Zero-range trimers of two identical ⁸⁸Sr bosons and one ⁷Li atom

Two identical ⁸⁸Sr bosons and one ⁷Li atom are at rest in the continuum, with orbital angular momentum L = 0. Units are such that ħ²/2m = 7/88 and 1. The ⁸⁸Sr–⁷Li pairs alone have zero-range s-wave forces, which act only while the third particle's wave number q is below Λ = 1. The scattering length is a = −50, −100, −3000, ∞, 1000, 200 or 40. Enclose the trimers' energies E = −B.

Bounds and ranges are rounded outwards (lower ends down, upper ends up), with λ rounded up. Percentage excesses and successive ratios come from the printed bounds.

Counting levels. Below the dimer threshold, the number of levels under −B equals the number of eigenvalues above 1 of the Skorniakov–Ter-Martirosian kernel K(q, q′) on 0 < q < Λ (Birman–Schwinger). With k = ħ²/2m, a pair ij and its spectator l have kinetic energy κp² + νq², where κ = kᵢ + kⱼ and ν = kₗ + kᵢkⱼ/κ, and d(q) is the pair's inverse scattering amplitude. Passing a particle k from a pair κ to a pair κ′ contributes w/(π sin φ) times the Legendre function Q₀(z) = artanh(1/z), where sin φ = k/√(κκ′) and w counts the exchanges:
⁸⁸Sr–⁷Li has κ = 95/88 and ν ≈ 0.1532, so d(q) = √(0.1419q² + (88/95)B) − 1/a;
w = 1 and sin φ ≈ 0.9263 give K ≈ 0.3436 Q₀[((95/88)q² + (95/88)q′² + B)/(2qq′)]/√(d(q) d(q′)).
These decimals are rounded, and everything is calculated from the unrounded κ, ν and sin φ.

Scale invariance. At B = 1/a = 0 and without the cut-off, K multiplies q^(is − 1/2) by 2w sinh(φs)/[s sin 2φ cosh(πs/2)]. At s = 0 and φ ≈ 1.1845 this becomes 2wφ/sin 2φ, which is at most λ = 3.395. It falls to 1 at s₀ ∈ [1.53134, 1.53135], so when every a is infinite there is an Efimov tower, with energy ratios tending to exp(2π/s₀) ≈ 60.5. Since Q₀ is positive and falls as B grows, Schur's test rules out levels below −B if d(q) ≥ λq√(ν/κ) for all q < Λ. Take a = ∞. The worst q is Λ, so B ≤ κ(λΛ√(ν/κ) + 1/a)² − νΛ² ≤ 1.62.

Sharper tests. A trace of K² or K⁴ below 1 also excludes levels. For two-sided bounds, K is interpolated at n Gauss points on each of about 7 panels (more at shallower depths). Analyticity bounds the error in the Hilbert–Schmidt norm by a δ ∝ 3⁻ⁿ, and no eigenvalue moves by more. For the lowest level:
test | B ≥ | B ≤ | its excess over the best lower bound | time
Schur's test | – | 1.62 | 3806% | <0.01 s
tr K² < 1 | – | 0.0440 | 6.1% | 0.05 s
tr K⁴ < 1 | – | 0.041538 | 0.14% | 0.05 s
n = 7, δ ≈ 0.091 | 0.030 | 0.057 | 37% | 0.07 s
n = 10, δ ≈ 0.0034 | 0.0410 | 0.0420 | 1.3% | 0.07 s
n = 14, δ ≈ 4.1×10⁻⁵ | 0.041472 | 0.041485 | 0.016% | 0.08 s
n = 19, δ ≈ 1.7×10⁻⁷ | 0.04147856 | 0.04147867 | 0.00027% | 0.09 s
At that level K's largest eigenvalues in size are about 1.000, 0.209, 0.059, 0.019 and 0.007; all but the 1 are slack in the traces. As the depth below threshold shrinks, the three highest eigenvalues rise (uncertified; the trace runs over all, unrounded):
depth | first | second | third | tr K²
4 | 0.0228 | 0.00013 | 1.1×10⁻⁶ | 0.0005185
0.4 | 0.2648 | 0.0185 | 0.00192 | 0.07047
0.04 | 1.014 | 0.2143 | 0.0610 | 1.078
0.004 | 1.785 | 0.6271 | 0.2557 | 3.665
0.0004 | 2.293 | 1.080 | 0.5284 | 6.824
4×10⁻⁶ | 2.812 | 1.820 | 1.113 | 13.35
4×10⁻⁸ | 3.042 | 2.304 | 1.621 | 19.90

The spectrum, with n = 19 (14 for the last column) and up to five levels. Depths are measured from the threshold.
a | threshold B | depths of the levels | any other is shallower than
−50 | 0 | [0.03404, 0.03405] | 2×10⁻¹²
−100 | 0 | [0.03769, 0.03770]; [0.0001704, 0.0001705] | 2×10⁻¹²
−3000 | 0 | [0.04135, 0.04136]; [0.0005894, 0.0005895]; [7.794×10⁻⁶, 7.795×10⁻⁶] | 2×10⁻¹²
∞ | 0 | [0.041478, 0.041479]; [0.00060697, 0.00060699]; [1.0008×10⁻⁵, 1.0010×10⁻⁵]; [1.6535×10⁻⁷, 1.6538×10⁻⁷]; [2.7320×10⁻⁹, 2.7324×10⁻⁹] | –
1000 | 1.080×10⁻⁶ | [0.04186, 0.04187]; [0.0006595, 0.0006597]; [1.682×10⁻⁵, 1.683×10⁻⁵]; [9.041×10⁻⁷, 9.042×10⁻⁷]; [1.131×10⁻⁸, 1.133×10⁻⁸] | –
200 | 2.699×10⁻⁵ | [0.04339, 0.04340]; [0.0008660, 0.0008661]; [4.070×10⁻⁵, 4.071×10⁻⁵]; [1.374×10⁻⁶, 1.375×10⁻⁶] | 3×10⁻⁹
40 | 0.0006747 | [0.05086, 0.05087]; [0.001791, 0.001792]; [8.745×10⁻⁵, 8.747×10⁻⁵] | 7×10⁻⁸
At a = ∞ successive ratios lie in [68.33, 68.34], [60.63, 60.66], [60.51, 60.54] and [60.51, 60.54], against the limit of about 60.5. At a = −50, −100 and −3000 the trimer is Borromean, as no pair binds.